LiHe³⁺ at a bond length of 0.36: a lower bound from the local energy of a Jastrow function, built term by term from a shortlist

Two electrons move around these fixed nuclei, with positions (x, y, z) in bohr:
  1: charge 3 at (0, 0, −0.082)
  2: charge 2 at (0, 0, 0.278)
E is the ground-state energy. In atomic units, without the constant repulsion between the nuclei, H = −∇²/2 + V, where ∇ acts on the coordinates of both electrons, u is the distance between them, and V is 1/u plus the sum over electrons and nuclei of −(charge)/(distance). Write Δ for ∇².
A variational calculation with many Gaussians gives −16.797, a little above E (computed). The task is to prove a lower bound without a basis set.

Terms that are alike share a coefficient, and are written as sums:
  Σ is over all the nuclei
  Σ_A is over nucleus 1
  Σ_B is over nucleus 2
  Σ_K is over the pair (1, 2), 0.36 apart
Inside a sum, a is an electron's distance from the first nucleus and b from the second. So |∇a| = 1 and Δa = 2/a, and c = ∇a·∇b is the cosine of the angle between the directions to the two nuclei. Also r² = x² + y² + z². A term for one electron stands for its sum over both.
Terms for both electrons depend on u and, inside a sum, on the electrons' distances a₁ and a₂ from the nucleus, on Hylleraas's coordinates s = a₁ + a₂ and t = a₁ − a₂, and on the scalar product h of their positions measured from it. In those terms p = a₁a₂, and c is instead h/p, the cosine of the angle between the electrons. Then
  |∇s|² = 2, |∇t|² = 2, |∇u|² = 2, |∇h|² = (s² + t²)/2, ∇s·∇t = 0, ∇s·∇u = s(1 − c)/u, ∇s·∇h = sc, ∇t·∇u = t(1 + c)/u, ∇t·∇h = −tc, ∇u·∇h = −u, Δs = 2s/p, Δt = −2t/p, Δu = 4/u, Δh = 0.
They may also use w = z/(0.2 + r²), with a subscript for the electron.

The local energy of φ = exp(−S) is
  W = Hφ/φ = V + ΔS/2 − |∇S|²/2.
For any state ψ, integration by parts gives ⟨ψ|H − W|ψ⟩ = ∫|∇ψ − ψ∇φ/φ|²/2 ≥ 0, so E ≥ inf W (Barta's inequality). Here S must be finite inside the region. It may have cusps, but no kink across a surface, which would add a delta function to W. W is concave in the coefficients of S, so optimizing them is a convex problem with one constraint for each configuration, and only a few constraints are active. Adding a multiple of f to S changes W at the rate Δf/2 − ∇S·∇f. It can raise the best bound by at most its coefficient times the sum of these rates, weighted by the active constraints' Lagrange multipliers. Limits are for ε → 0⁺. Where W diverges, the constraint is that its leading coefficient is not negative, and the rates are those of that coefficient. The rates use the printed coefficients. Multipliers and optimized values are only computed. The multipliers add up to 1, apart from those where W diverges, and negligible ones are left out. “Proved” means that W ≥ the bound was verified for all configurations by interval arithmetic on boxes, with 1/r as a coordinate far away, and with each pole bounded through its coefficient. In six dimensions that is costly, so only the last S is proved. To keep it affordable, the optimization holds the coefficient of each pole at a nucleus above 0.036, and that of 1/u above 0.15. The proved bound is rounded down, and the gaps and the final percentage come from the printed energies.

Start with S = α Σ_A(a) + β Σ_B(a), a product of orbitals on all the nuclei. W's poles at the nuclei must not be negative, so α ≥ 3 and β ≥ 2. But far away all the ∇a are parallel, so |∇S|² tends to at least 50, and the best bound is only −25. S needs each cusp only near its own nucleus.

The first new term comes from a scan of logarithms and reciprocals of sums over the nuclei, with constants sized from the charges and the variational calculation. Every candidate in turn is added, with all the coefficients roughly optimized, and one is picked by how much of the gap to the computed E it closes, with a penalty for its length. The other candidates shown are sampled afterwards, favouring those that gain, but leaving out any that beat it or nearly tie.

Round 1. About 55 candidates are tried for a term γf, including these:
  f = ln(Σ(1/(2 + a))), for which, with m for the sum, ∇m = Σ((−1/(2 + a)²)∇a), Δm = Σ(2/(2 + a)³ − 2/(a(2 + a)²)) and Δf = Δm/m − |∇m|²/m².
  f = ln(Σ(1/(0.2 + a²))), for which, with m for the sum, ∇m = Σ((−2a/(0.2 + a²)²)∇a), Δm = Σ(8a²/(0.2 + a²)³ − 6/(0.2 + a²)²) and Δf = Δm/m − |∇m|²/m².
  f = ln(Σ(1/(0.5 + a²))), for which, with m for the sum, ∇m = Σ((−2a/(0.5 + a²)²)∇a), Δm = Σ(8a²/(0.5 + a²)³ − 6/(0.5 + a²)²) and Δf = Δm/m − |∇m|²/m².
  f = ln(2 Σ_A(exp(−1.5a)) + Σ_B(exp(−1.5a))).
With all the coefficients optimized again:
  f | best γ | bound
  ln(Σ(1/(2 + a))) | −19 | −20.9
  ln(Σ(1/(0.2 + a²))) | no gain (meaning under about 1% of what is left to gain)
  ln(Σ(1/(0.5 + a²))) | no gain
  ln(2 Σ_A(exp(−1.5a)) + Σ_B(exp(−1.5a))) | −3.3 | −17.9
Keep ln(2 Σ_A(exp(−1.5a)) + Σ_B(exp(−1.5a))), so that S = α Σ_A(a) + β Σ_B(a) + γ ln(2 Σ_A(exp(−1.5a)) + Σ_B(exp(−1.5a))).
Refined further, the optimum has γ ≈ −3.24, β ≈ −0.198 and α ≈ −0.721, and before rounding gives inf W ≈ −17.89 (computed), which leaves a gap of 1.1 to the computed E.
At the optimum, the active constraint is:
  (1) electron 1 at (0.202, 0.001, −0.092), 0.20 from nucleus 1; electron 2 at (−0.279, 0, 0.334), 0.28 from nucleus 2; u ≈ 0.64: multiplier 1

Later terms often gain nothing until others are there, so a larger search, which is not shown, first makes a shortlist. From about 250 simple terms, sized in the same way, it adds many to S, picking each to reduce the mean square of W's shortfall below a goal near the computed E. It then drops the least useful of them until 10 are left, and repeats the adding and dropping twice more.
The later rounds go back to the S of round 1, and only decide in what order to add these terms, and when to stop. Each optimizes roughly with every unused one, then fully with the three that look best, and keeps the best of those. Their pairs are tried too, and the best pair is kept instead if it does clearly better and none of the three gains much alone. Only then are the pairs shown, without near-ties. A few other terms are drawn at random for comparison. They are never kept, and are left out if they nearly tie with the best of the three, or beat it.

Round 2. The shortlist has 10 candidates for a term δf, and these look best:
  f = Σ_A(u²/(2 + s)), Δf = Σ_A(12/(2 + s) − 4s(1 − c)/(2 + s)² − 2su²/(p(2 + s)²) + 4u²/(2 + s)³).
  f = ln(0.5 + u), Δf = 4/(u(0.5 + u)) − 2/(0.5 + u)².
  f = Σ_K(ln(0.3 + ab)), Δf = Σ_K(2a/(b(0.3 + ab)) + 2b/(a(0.3 + ab)) + 2c/(0.3 + ab) − a²/(0.3 + ab)² − b²/(0.3 + ab)² − 2abc/(0.3 + ab)²).
Others, for comparison:
  f = z²/(0.3 + r²)², Δf = 2/(0.3 + r²)² − 28z²/(0.3 + r²)³ + 24r²z²/(0.3 + r²)⁴.
  f = Σ_A(t²/(1 + u)²), Δf = Σ_A(4/(1 + u)² − 4t²/(p(1 + u)²) − 8t²(2 + c)/(u(1 + u)³) + 12t²/(1 + u)⁴).
With all the coefficients optimized again:
  f | rate at (1) | best δ | bound
  Σ_A(u²/(2 + s)) | −1.3 | −0.064 | −17.81
  ln(0.5 + u) | −4.1 | −0.21 | −17.75
  Σ_K(ln(0.3 + ab)) | 1.4 | 0.039 | −17.86
  z²/(0.3 + r²)² | −0.12 | no gain
  Σ_A(t²/(1 + u)²) | 0.26 | no gain
Keep ln(0.5 + u), so that S = α Σ_A(a) + β Σ_B(a) + γ ln(2 Σ_A(exp(−1.5a)) + Σ_B(exp(−1.5a))) + δ ln(0.5 + u).
Refined further, the optimum has δ ≈ −0.212, γ ≈ −3.22, β ≈ −0.197 and α ≈ −0.705, and before rounding gives inf W ≈ −17.75 (computed), which leaves a gap of 0.95.
At the optimum, the active constraints are:
  (1) electron 1 at (0.127, 0.041, −0.008), 0.15 from nucleus 1; electron 2 at (0.99/ε, 0, −0.15/ε), far away: multiplier 1
  (2) electron 1 at (ε, 0, 0.278), on nucleus 2; electron 2 at (1/ε, 0, 0.3/ε), far away: εW → β − 0.693γ − 2 (to three digits), multiplier 1.8

Round 3. The shortlist has nine candidates for a term ηf, and these look best:
  f = Σ_A(t²/(0.5 + u)), Δf = Σ_A(4/(0.5 + u) − 4t²/(p(0.5 + u)) − 4t²(2 + c)/(u(0.5 + u)²) + 4t²/(0.5 + u)³).
  f = Σ_K(ln(0.3 + ab)).
  f = Σ_B(t²/(0.5 + u)), Δf = Σ_B(4/(0.5 + u) − 4t²/(p(0.5 + u)) − 4t²(2 + c)/(u(0.5 + u)²) + 4t²/(0.5 + u)³).
Others, for comparison:
  f = Σ_B(t²/(0.3 + s + u)), Δf = Σ_B(4/(0.3 + s + u) − 4t²/(p(0.3 + s + u)) − 4t²(2 + c)/(u(0.3 + s + u)²) − 2st²/(p(0.3 + s + u)²) + 4st²(1 − c)/(u(0.3 + s + u)³) + 8t²/(0.3 + s + u)³).
  f = Σ_B(u²/(0.5 + s)), Δf = Σ_B(12/(0.5 + s) − 4s(1 − c)/(0.5 + s)² − 2su²/(p(0.5 + s)²) + 4u²/(0.5 + s)³).
With all the coefficients optimized again:
  f | rates at (1), (2) | weighted sum | best η | bound
  Σ_A(t²/(0.5 + u)) | −14, 0 | −14 | −0.071 | −17.51
  Σ_K(ln(0.3 + ab)) | 3.8, 1.2 | 6.0 | 0.12 | −17.58
  Σ_B(t²/(0.5 + u)) | −11, −2.0 | −15 | −0.046 | −17.59
  Σ_B(t²/(0.3 + s + u)) | −5.4, −1.2 | −7.6 | −0.076 | −17.56
  Σ_B(u²/(0.5 + s)) | −0.74, −1.0 | −2.5 | no gain
Keep Σ_A(t²/(0.5 + u)), so that S = α Σ_A(a) + β Σ_B(a) + γ ln(2 Σ_A(exp(−1.5a)) + Σ_B(exp(−1.5a))) + δ ln(0.5 + u) + η Σ_A(t²/(0.5 + u)).
Refined further, the optimum has η ≈ −0.0727, δ ≈ −0.167, γ ≈ −3.43, β ≈ −0.293 and α ≈ −0.946, and before rounding gives inf W ≈ −17.51 (computed), which leaves a gap of 0.71.
At the optimum, the active constraints are:
  (1) electron 1 at (−0.21, 0, 0.189), 0.23 from nucleus 2; electron 2 at (0.92/ε, 0, −0.39/ε), far away: multiplier 0.73
  (2) electron 1 at (0.21, 0, 0.01), 0.23 from nucleus 1; electron 2 at (−0.21, 0, 0.17), 0.24 from nucleus 2; u ≈ 0.45: multiplier 0.17
  (3) electron 1 at (0.11, 0, 0.23), 0.12 from nucleus 2; electron 2 at (0.16, 0, −0.08), 0.16 from nucleus 1; u ≈ 0.31: multiplier 0.1
  (4) electron 1 at (ε², 0, −0.082), on nucleus 1; electron 2 at (0.6ε, 0, −0.082 − 0.8ε), on nucleus 1; u → 0: ε²W → α − 1.16γ − 3 (to three digits), multiplier 2

Round 4. The shortlist has eight candidates for a term ζf, and these look best:
  f = Σ_A(u²/(2 + s)).
  f = Σ(h/(2 + s)), Δf = Σ(−2hs/(p(2 + s)²) − 2sc/(2 + s)² + 4h/(2 + s)³).
  f = Σ_K(ln(0.3 + ab)).
Others, for comparison:
  f = Σ(t²/(0.3 + s)³), Δf = Σ(4/(0.3 + s)³ − 4t²/(p(0.3 + s)³) − 6st²/(p(0.3 + s)⁴) + 24t²/(0.3 + s)⁵).
  f = Σ_K(ln(0.03 + ab)), Δf = Σ_K(2a/(b(0.03 + ab)) + 2b/(a(0.03 + ab)) + 2c/(0.03 + ab) − a²/(0.03 + ab)² − b²/(0.03 + ab)² − 2abc/(0.03 + ab)²).
  f = Σ(t²u/(0.5 + s)³), Δf = Σ(4t²(2 + c)/(u(0.5 + s)³) + 4u/(0.5 + s)³ − 4t²u/(p(0.5 + s)³) + 6st²(c − 1)/(u(0.5 + s)⁴) − 6st²u/(p(0.5 + s)⁴) + 24t²u/(0.5 + s)⁵).
  f = Σ_K(1/(0.3 + ab)), Δf = Σ_K(−2a/(b(0.3 + ab)²) − 2b/(a(0.3 + ab)²) − 2c/(0.3 + ab)² + 2a²/(0.3 + ab)³ + 2b²/(0.3 + ab)³ + 4abc/(0.3 + ab)³).
With all the coefficients optimized again:
  f | rates at (1), (2), (3), (4) | weighted sum | best ζ | bound
  Σ_A(u²/(2 + s)) | −10, 0.088, 1.8, 0 | −7.1 | −0.038 | −17.31
  Σ(h/(2 + s)) | 6.6, 1.1, −0.50, 0 | 5.0 | 0.043 | −17.34
  Σ_K(ln(0.3 + ab)) | 1.8, 4.2, 9.8, 1.2 | 5.4 | 0.15 | −17.25
  Σ(t²/(0.3 + s)³) | 0, 5.7, −0.47, 0 | 0.92 | no gain
  Σ_K(ln(0.03 + ab)) | 0.057, 2.3, 25, 12 | 27 | 0.0089 | −17.40
  Σ(t²u/(0.5 + s)³) | 0, 1.3, 1.2, 0 | 0.34 | 0.048 | −17.49
  Σ_K(1/(0.3 + ab)) | −2.9, −7.3, −24, −4.0 | −14 | −0.024 | −17.29
Keep Σ_K(ln(0.3 + ab)), so that S = α Σ_A(a) + β Σ_B(a) + γ ln(2 Σ_A(exp(−1.5a)) + Σ_B(exp(−1.5a))) + δ ln(0.5 + u) + η Σ_A(t²/(0.5 + u)) + ζ Σ_K(ln(0.3 + ab)).
Refined further, the optimum has ζ ≈ 0.159, η ≈ −0.0757, δ ≈ −0.204, γ ≈ −2.81, β ≈ −0.0365 and α ≈ −0.42, and before rounding gives inf W ≈ −17.25 (computed), which leaves a gap of 0.45.
At the optimum, the active constraints are:
  (1) electron 1 at (0.19, 0, 0.19), 0.21 from nucleus 2; electron 2 at (0.64, 0, −0.26), 0.66 from nucleus 1; u ≈ 0.64: multiplier 0.97
  (2) electron 1 at (0.28, 0, −0.38), 0.41 from nucleus 1; electron 2 at (0.19, 0, 0.7), 0.46 from nucleus 2; u ≈ 1.1: multiplier 0.03
  (3) electron 1 at (ε², 0, −0.082), on nucleus 1; electron 2 at (ε, 0, 0.2ε − 0.082), on nucleus 1; u → 0: ε²W → α − 1.16γ + 1.2ζ − 3 (to three digits), multiplier 1.9

Round 5. The shortlist has seven candidates for a term κf, and these look best:
  f = Σ_B(t²/(0.5 + u)).
  f = (w₁ − w₂)²/(0.5 + u).
  f = Σ_K(1/(0.03 + ab)), Δf = Σ_K(−2a/(b(0.03 + ab)²) − 2b/(a(0.03 + ab)²) − 2c/(0.03 + ab)² + 2a²/(0.03 + ab)³ + 2b²/(0.03 + ab)³ + 4abc/(0.03 + ab)³).
Another, for comparison:
  f = Σ_K(1/(0.1 + ab)), Δf = Σ_K(−2a/(b(0.1 + ab)²) − 2b/(a(0.1 + ab)²) − 2c/(0.1 + ab)² + 2a²/(0.1 + ab)³ + 2b²/(0.1 + ab)³ + 4abc/(0.1 + ab)³).
With all the coefficients optimized again:
  f | rates at (1), (2), (3) | weighted sum | best κ | bound
  Σ_B(t²/(0.5 + u)) | −5.3, 1.2, 0 | −5.1 | −0.031 | −17.15
  (w₁ − w₂)²/(0.5 + u) | −15, −3.9, 0 | −15 | −0.0063 | −17.17
  Σ_K(1/(0.03 + ab)) | 89, 82, −400 | −670 | −0.00019 | −17.17
  Σ_K(1/(0.1 + ab)) | 12, 50, −36 | −55 | −0.0019 | −17.18
Keep Σ_B(t²/(0.5 + u)), so that S = α Σ_A(a) + β Σ_B(a) + γ ln(2 Σ_A(exp(−1.5a)) + Σ_B(exp(−1.5a))) + δ ln(0.5 + u) + η Σ_A(t²/(0.5 + u)) + ζ Σ_K(ln(0.3 + ab)) + κ Σ_B(t²/(0.5 + u)).
Refined further, the optimum has κ ≈ −0.0305, ζ ≈ 0.128, η ≈ −0.0969, δ ≈ −0.198, γ ≈ −2.91, β ≈ −0.0963 and α ≈ −0.495, and before rounding gives inf W ≈ −17.15 (computed), which leaves a gap of 0.35.
At the optimum, the active constraints are:
  (1) electron 1 at (0.23, 0, −0.06), 0.23 from nucleus 1; electron 2 at (0.35, 0, 0.51), 0.42 from nucleus 2; u ≈ 0.58: multiplier 0.48
  (2) electron 1 at (0.19, 0, 0.24), 0.19 from nucleus 2; electron 2 at (0.4, 0, −0.25), 0.43 from nucleus 1; u ≈ 0.53: multiplier 0.33
  (3) electron 1 at (0.38, 0, −0.07), 0.38 from nucleus 1; electron 2 at (−0.43, 0, 0.38), 0.44 from nucleus 2; u ≈ 0.93: multiplier 0.13
  (4) electron 1 at (0.07, 0, −0.01), 0.10 from nucleus 1; electron 2 at (0.09, 0, 0.2), 0.12 from nucleus 2; u ≈ 0.21: multiplier 0.06
  (5) electron 1 at (ε², 0, −0.082), on nucleus 1; electron 2 at (ε, 0, 0.2ε − 0.082), on nucleus 1; u → 0: ε²W → α − 1.16γ + 1.2ζ − 3 (to three digits), multiplier 0.89

Round 6. The shortlist has six candidates for a term νf, and these look best:
  f = (w₁ − w₂)²/(0.5 + u).
  f = Σ_K(1/(0.03 + ab)).
  f = Σ(t²u/(0.3 + s)³), Δf = Σ(4t²(2 + c)/(u(0.3 + s)³) + 4u/(0.3 + s)³ − 4t²u/(p(0.3 + s)³) + 6st²(c − 1)/(u(0.3 + s)⁴) − 6st²u/(p(0.3 + s)⁴) + 24t²u/(0.3 + s)⁵).
Others, for comparison:
  f = Σ(u²/(0.5 + s)), Δf = Σ(12/(0.5 + s) − 4s(1 − c)/(0.5 + s)² − 2su²/(p(0.5 + s)²) + 4u²/(0.5 + s)³).
  f = Σ_A(1/(0.3 + s)), Δf = Σ_A(4/(0.3 + s)³ − 2s/(p(0.3 + s)²)).
With all the coefficients optimized again:
  f | rates at (1), (2), (3), (4), (5) | weighted sum | best ν | bound
  (w₁ − w₂)²/(0.5 + u) | −2.8, −35, 4.6, −14, 0 | −13 | −0.0021 | −17.14
  Σ_K(1/(0.03 + ab)) | 150, 130, 110, −490, −400 | −260 | −0.00011 | −17.14
  Σ(t²u/(0.3 + s)³) | 1.8, 1.4, 1.7, 4.9, 0 | 1.8 | 0.045 | −17.08
  Σ(u²/(0.5 + s)) | 3.5, 3.7, −9.8, 13, 0 | 2.4 | no gain
  Σ_A(1/(0.3 + s)) | 2.0, 2.6, 2.6, −14, −11 | −8.5 | −0.0054 | −17.13
Keep Σ(t²u/(0.3 + s)³), so that S = α Σ_A(a) + β Σ_B(a) + γ ln(2 Σ_A(exp(−1.5a)) + Σ_B(exp(−1.5a))) + δ ln(0.5 + u) + η Σ_A(t²/(0.5 + u)) + ζ Σ_K(ln(0.3 + ab)) + κ Σ_B(t²/(0.5 + u)) + ν Σ(t²u/(0.3 + s)³).
Refined further, the optimum has ν ≈ 0.0443, κ ≈ −0.0299, ζ ≈ 0.142, η ≈ −0.0966, δ ≈ −0.21, γ ≈ −2.91, β ≈ −0.0953 and α ≈ −0.515, and before rounding gives inf W ≈ −17.085 (computed), which leaves a gap of 0.29.
At the optimum, the active constraints with the largest multipliers, apart from those where W diverges, are:
  (1) electron 1 at (0.26, 0, −0.08), 0.26 from nucleus 1; electron 2 at (0.39, 0, 0.56), 0.48 from nucleus 2; u ≈ 0.65: multiplier 0.38
  (2) electron 1 at (0.15, 0, 0.03), 0.19 from nucleus 1; electron 2 at (−0.56, 0, 0.49), 0.60 from nucleus 2; u ≈ 0.85: multiplier 0.23
  (3) electron 1 at (0, 0, 0.65), 0.37 from nucleus 2; electron 2 at (0, 0, −1/ε), far away: multiplier 0.16
  (4) electron 1 at (0.15, 0, 0.2), 0.17 from nucleus 2; electron 2 at (0.4, 0, −0.36), 0.49 from nucleus 1; u ≈ 0.61: multiplier 0.15

Round 7. The shortlist has five candidates for a term τf, and these look best:
  f = Σ(h/(2 + s)).
  f = Σ_K(1/(0.03 + ab)).
  f = Σ_A(u²/(2 + s)).
Others, for comparison:
  f = Σ_B(1/(0.1 + a²)), Δf = Σ_B(8a²/(0.1 + a²)³ − 6/(0.1 + a²)²).
  f = Σ_A(1/(0.1 + a²)), Δf = Σ_A(8a²/(0.1 + a²)³ − 6/(0.1 + a²)²).
  f = Σ_A(u²/(0.5 + s)³), Δf = Σ_A(12/(0.5 + s)³ − 12s(1 − c)/(0.5 + s)⁴ − 6su²/(p(0.5 + s)⁴) + 24u²/(0.5 + s)⁵).
With all the coefficients optimized again:
  f | best τ | bound
  Σ(h/(2 + s)) | 0.013 | −17.076
  Σ_K(1/(0.03 + ab)) | −0.00015 | −17.060
  Σ_A(u²/(2 + s)) | −0.013 | −17.076
  Σ_B(1/(0.1 + a²)) | no gain
  Σ_A(1/(0.1 + a²)) | no gain
  Σ_A(u²/(0.5 + s)³) | 0.015 | −17.076
Some pairs, as τf + ξg:
  f | g | best τ, ξ | bound
  Σ_K(1/(0.03 + ab)) | Σ(h/(2 + s)) | −0.00013, 0.014 | −17.046
  Σ(h/(2 + s)) | Σ_A(u²/(2 + s)) | 0.089, 0.072 | −17.075
Keep Σ_K(1/(0.03 + ab)) and Σ(h/(2 + s)), so that S = α Σ_A(a) + β Σ_B(a) + γ ln(2 Σ_A(exp(−1.5a)) + Σ_B(exp(−1.5a))) + δ ln(0.5 + u) + η Σ_A(t²/(0.5 + u)) + ζ Σ_K(ln(0.3 + ab)) + κ Σ_B(t²/(0.5 + u)) + ν Σ(t²u/(0.3 + s)³) + τ Σ_K(1/(0.03 + ab)) + ξ Σ(h/(2 + s)).
Refined further, the optimum has ξ ≈ 0.0145, τ ≈ −0.000124, ν ≈ 0.0631, κ ≈ −0.0341, ζ ≈ 0.134, η ≈ −0.117, δ ≈ −0.211, γ ≈ −2.83, β ≈ −0.039 and α ≈ −0.453, and before rounding gives inf W ≈ −17.046 (computed), which leaves a gap of 0.25.
At the optimum, the active constraints with the largest multipliers, apart from those where W diverges, are:
  (1) electron 1 at (0.27, 0, −0.17), 0.28 from nucleus 1; electron 2 at (0.39, 0, 0.41), 0.41 from nucleus 2; u ≈ 0.59: multiplier 0.51
  (2) electron 1 at (0.2, 0, 0.24), 0.20 from nucleus 2; electron 2 at (0.35, 0, −0.28), 0.40 from nucleus 1; u ≈ 0.54: multiplier 0.15
  (3) electron 1 at (0.1, 0, −0.04), 0.11 from nucleus 1; electron 2 at (0.17, 0, 0.19), 0.19 from nucleus 2; u ≈ 0.24: multiplier 0.13
  (4) electron 1 at (0.1, 0, −0.04), 0.11 from nucleus 1; electron 2 at (−0.58, 0, 0.32), 0.58 from nucleus 2; u ≈ 0.77: multiplier 0.09

Round 8. The shortlist has three candidates for a term θf:
  f = (w₁ − w₂)²/(0.5 + u).
  f = Σ_A(u²/(2 + s)).
  f = z²/(0.1 + r²)², Δf = 2/(0.1 + r²)² − 28z²/(0.1 + r²)³ + 24r²z²/(0.1 + r²)⁴.
Another, for comparison:
  f = Σ_A(√(0.03 + a²)), Δf = Σ_A(3/√(0.03 + a²) − a²/((0.03 + a²)√(0.03 + a²))).
With all the coefficients optimized again:
  f | best θ | bound
  (w₁ − w₂)²/(0.5 + u) | −0.0030 | −17.004
  Σ_A(u²/(2 + s)) | 0.091 | −17.040
  z²/(0.1 + r²)² | no gain
  Σ_A(√(0.03 + a²)) | no gain
Keep (w₁ − w₂)²/(0.5 + u), so that S = α Σ_A(a) + β Σ_B(a) + γ ln(2 Σ_A(exp(−1.5a)) + Σ_B(exp(−1.5a))) + δ ln(0.5 + u) + η Σ_A(t²/(0.5 + u)) + ζ Σ_K(ln(0.3 + ab)) + κ Σ_B(t²/(0.5 + u)) + ν Σ(t²u/(0.3 + s)³) + τ Σ_K(1/(0.03 + ab)) + ξ Σ(h/(2 + s)) + θ(w₁ − w₂)²/(0.5 + u).
Refined further, the optimum has θ ≈ −0.003, ξ ≈ 0.0244, τ ≈ −0.000171, ν ≈ 0.056, κ ≈ −0.0278, ζ ≈ 0.13, η ≈ −0.13, δ ≈ −0.207, γ ≈ −2.73, β ≈ 0.00654 and α ≈ −0.365, and before rounding gives inf W ≈ −17.005 (computed), which leaves a gap of 0.21.
At the optimum, the active constraints with the largest multipliers are:
  (1) electron 1 at (0.31, 0, 0.43), 0.35 from nucleus 2; electron 2 at (0.38, 0, −0.22), 0.40 from nucleus 1; u ≈ 0.65: multiplier 0.29
  (2) electron 1 at (0.03, 0.18, −0.03), 0.19 from nucleus 1; electron 2 at (0.47, 0, 0.14), 0.49 from nucleus 2; u ≈ 0.50: multiplier 0.25
  (3) electron 1 at (0.086, 0, −0.044), 0.094 from nucleus 1; electron 2 at (0.278, 0, 0.076), 0.32 from nucleus 1; u ≈ 0.23: multiplier 0.13
  (4) electron 1 at (0.27, 0, 0.35), 0.28 from nucleus 2; electron 2 at (0.42, 0, −0.26), 0.46 from nucleus 1; u ≈ 0.63: multiplier 0.13

Round 9. The shortlist has two candidates for a term ωf:
  f = Σ_A(u²/(2 + s)).
  f = z²/(0.1 + r²)².
Others, for comparison:
  f = ln(Σ(1/(0.2 + a)²)), for which, with m for the sum, ∇m = Σ((−2/(0.2 + a)³)∇a), Δm = Σ(6/(0.2 + a)⁴ − 4/(a(0.2 + a)³)) and Δf = Δm/m − |∇m|²/m².
  f = √(0.03 + r²), Δf = 3/√(0.03 + r²) − r²/((0.03 + r²)√(0.03 + r²)).
With all the coefficients optimized again:
  f | best ω | bound
  Σ_A(u²/(2 + s)) | 0.12 | −16.995
  z²/(0.1 + r²)² | 0.0013 | −16.981
  ln(Σ(1/(0.2 + a)²)) | no gain
  √(0.03 + r²) | no gain
Keep z²/(0.1 + r²)², so that S = α Σ_A(a) + β Σ_B(a) + γ ln(2 Σ_A(exp(−1.5a)) + Σ_B(exp(−1.5a))) + δ ln(0.5 + u) + η Σ_A(t²/(0.5 + u)) + ζ Σ_K(ln(0.3 + ab)) + κ Σ_B(t²/(0.5 + u)) + ν Σ(t²u/(0.3 + s)³) + τ Σ_K(1/(0.03 + ab)) + ξ Σ(h/(2 + s)) + θ(w₁ − w₂)²/(0.5 + u) + ωz²/(0.1 + r²)².
Refined further, the optimum has ω ≈ 0.00133, θ ≈ −0.00414, ξ ≈ 0.0249, τ ≈ −0.000158, ν ≈ 0.0553, κ ≈ −0.0364, ζ ≈ 0.13, η ≈ −0.129, δ ≈ −0.206, γ ≈ −2.78, β ≈ −0.0182 and α ≈ −0.409, and before rounding gives inf W ≈ −16.981 (computed), which leaves a gap of 0.18.
The search went on, but no later round gained much, so the rest of the shortlist is left unused.

With the coefficients rounded one at a time, optimizing the rest again, and with room left for the interval arithmetic,
  S = −0.406 Σ_A(a) − 0.017 Σ_B(a) − 2.77 ln(2 Σ_A(exp(−1.5a)) + Σ_B(exp(−1.5a))) − 0.206 ln(0.5 + u) − 0.126 Σ_A(t²/(0.5 + u)) + 0.134 Σ_K(ln(0.3 + ab)) − 0.036 Σ_B(t²/(0.5 + u)) + 0.055 Σ(t²u/(0.3 + s)³) − 0.0002 Σ_K(1/(0.03 + ab)) + 0.02 Σ(h/(2 + s)) − 0.004(w₁ − w₂)²/(0.5 + u) + 0.0013z²/(0.1 + r²)²
is proved to give E ≥ −17. Without the electrons' repulsion the energy would be −19.026 (computed), so the bound recovers about 91% of what the repulsion adds.